The sixth electron miniband of a GaAs/AlGaAs superlattice with ten layers in 41.5 nm

At zero in-plane momentum, an electron's envelope u(z) has H = −(d/dz) p (d/dz) + V, with p = (38.1/m) meV nm² for a relative mass m. These model layers repeat without end:

layer | material | d (nm) | V (meV) | m
1 | Al0.2Ga0.8As | 3 | 165 | 0.084
2 | GaAs | 4 | 0 | 0.067
3 | Al0.2Ga0.8As | 4 | 165 | 0.084
4 | GaAs | 6 | 0 | 0.067
5 | Al0.3Ga0.7As | 4 | 250 | 0.092
6 | GaAs | 5 | 0 | 0.067
7 | Al0.3Ga0.7As | 4 | 250 | 0.092
8 | GaAs | 3.5 | 0 | 0.067
9 | Al0.4Ga0.6As | 4 | 330 | 0.1
10 | GaAs | 4 | 0 | 0.067

Enclose miniband 6 for all Bloch vectors, in meV.

All bounds are rounded outwards (lower ones down, upper ones up). Widths, gaps and percentages come from the printed bounds.

A free (Neumann) cut lets u jump, so it can only lower the levels. A hard (Dirichlet) one forces u = 0, and can only raise them. Neither leaves any dependence on the Bloch vector. Cutting all ten interfaces leaves boxes with levels V + p(jπ/d)², from j = 0 if free and j = 1 if hard. Here p ≈ 453.6, 568.7, 453.6, 568.7, 414.13, 568.7, 414.13, 568.7, 381.0, 568.7 and pπ²/d² ≈ 497.4, 350.8, 279.8, 155.9, 255.5, 224.5, 255.5, 458.2, 235.0, 350.8. Rounded outwards, the free levels start 0, 0, 0, 0, 0, 155, 165 and the hard ones 156, 225, 351, 351, 445, 459, 506.

Cutting through the middles of layers 1, 3, 5, 7 and 9 leaves five wells.

between layers | lowest free levels ≥ | lowest hard levels ≤
1 and 3 | 62.02, 222.72 | 108.02, 429.93
3 and 5 | 50.27, 180.65, 341.47 | 64.32, 256.63, 560.29
5 and 7 | 69.40, 239.89 | 83.15, 330.26
7 and 9 | 106.19, 330.39 | 128.14, 497.62
9 and 1 | 75.78, 284.06 | 114.92, 458.73

Sorted, these put miniband 6 in [180.65, 256.63] and miniband 7 above 222.72, which doesn't separate them.

Each level is certified by a count. A layer's solution with end values u and w gives ⟨H − E⟩ = a(u² + w²) − 2buw, where q = √(|E − V|/p), a = pq cot qd and b = pq/sin qd (hyperbolic if E < V). Adding these forms gives an exact Schur complement, a cyclic matrix in which neighbouring interfaces couple by −b (the last by +b if u is antiperiodic). So the levels below E number Σ ⌊qd/π⌋, over layers with E > V, plus that matrix's negative pivots (Wittrick–Williams).

By Floquet theory the bottom of miniband 6 is the sixth antiperiodic level. At E = 204.15, with p and q unrounded in the later columns:

layer | E − V | q | qd | a | b
1 | 39.15 | 0.2938 | 0.881 | 109.8503 | 172.6974
2 | 204.15 | 0.5992 | 2.397 | −369.4889 | 502.6065
3 | 39.15 | 0.2938 | 1.175 | 55.6533 | 144.4112
4 | 204.15 | 0.5992 | 3.595 | 699.2253 | −777.8222
5 | −45.85 | 0.3327 | 1.331 | 158.4814 | 78.2845
6 | 204.15 | 0.5992 | 2.996 | −2321.2042 | 2346.0777
7 | −45.85 | 0.3327 | 1.331 | 158.4814 | 78.2845
8 | 204.15 | 0.5992 | 2.097 | −197.9432 | 394.0467
9 | −125.85 | 0.5747 | 2.299 | 223.4288 | 44.4025
10 | 204.15 | 0.5992 | 2.397 | −369.4889 | 502.6065

From the interface before layer 1, the diagonal is −259.6386, −259.6386, −313.8356, 754.8786, 857.7067, −2162.7228, −2162.7228, −39.4618, 25.4856, −146.0601 and the corner entry 502.6065. These rounded entries have pivots −260, −145, 1431, 740, 40.5, −2314, 216, −67.9, 2313, 0.23, of the same signs as the exact ones, so the count is 1 + 4 = 5 and the bottom is above 204.15.

The top of miniband 6 is the sixth periodic level. At E = 204.32:

layer | E − V | q | qd | a | b
1 | 39.32 | 0.2944 | 0.883 | 109.66045 | 172.80001
2 | 204.32 | 0.5994 | 2.398 | −370.38346 | 503.36055
3 | 39.32 | 0.2944 | 1.178 | 55.37465 | 144.57102
4 | 204.32 | 0.5994 | 3.597 | 696.86614 | −775.76437
5 | −45.68 | 0.3321 | 1.328 | 158.29724 | 78.36159
6 | 204.32 | 0.5994 | 2.997 | −2342.49735 | 2367.16746
7 | −45.68 | 0.3321 | 1.328 | 158.29724 | 78.36159
8 | 204.32 | 0.5994 | 2.098 | −198.42382 | 394.41089
9 | −125.68 | 0.5743 | 2.297 | 223.29185 | 44.44287
10 | 204.32 | 0.5994 | 2.398 | −370.38346 | 503.36055

From the interface before layer 1, the diagonal is −260.72301, −260.72301, −315.00881, 752.24079, 855.16338, −2184.20011, −2184.20011, −40.12658, 24.86803, −147.09161 and the corner entry −503.36055. These rounded entries have pivots −261, −146, 1418, 738, 39.2, −2341, 209, −69.5, 2265, −0.065, of the same signs as the exact ones, so the count is 1 + 5 = 6 and the top is below 204.32.

Bisecting on the same count gives the levels for each choice of cut:

cut at | bottom ≥ | top ≤ | excess over the last row's width | time
every interface | 155 | 459 | 1.8×10⁵% | –
every barrier | 180.65 | 256.63 | 4.5×10⁴% | 1.5 s
middle of layer 1 only | 199.40 | 208.18 | 5065% | 0.2 s on average
middle of layer 2 only | 118 | 266 | 8.7×10⁴% | –
middle of layer 3 only | 188.4 | 232.6 | 2.6×10⁴% | –
middle of layer 4 only | 117 | 223 | 6.2×10⁴% | –
middle of layer 5 only | 196.7 | 214.5 | 1.0×10⁴% | –
middle of layer 6 only | 118 | 265 | 8.6×10⁴% | –
middle of layer 7 only | 203.688 | 204.600 | 436% | –
middle of layer 8 only | 124 | 263 | 8.2×10⁴% | –
middle of layer 9 only | 204.031 | 204.424 | 131% | –
middle of layer 10 only | 118 | 254 | 8.0×10⁴% | –
no cut | 204.150 | 204.320 | – | 0.2 s

The free cut in layer 3 loses about 16 at the bottom. Adding γu² just after it and subtracting γu² just before it changes nothing in the uncut crystal, but makes the bound 197.723 at γ = 60, 204.123 at γ = 120 and 154.085 at γ = 240 meV nm. These γ are chosen from the uncut crystal's edge state, as about half, once and twice its p(du/dz)/u ≈ 121 there.

With no cut, the bottom is also at most 204.151 and the top at least 204.319, so the width lies in [0.168, 0.170]. Miniband 5 ends in [117.476, 117.477], so the gap below lies in [86.673, 86.675]. Miniband 7 starts in [265.432, 265.433], so the gap above lies in [61.112, 61.114].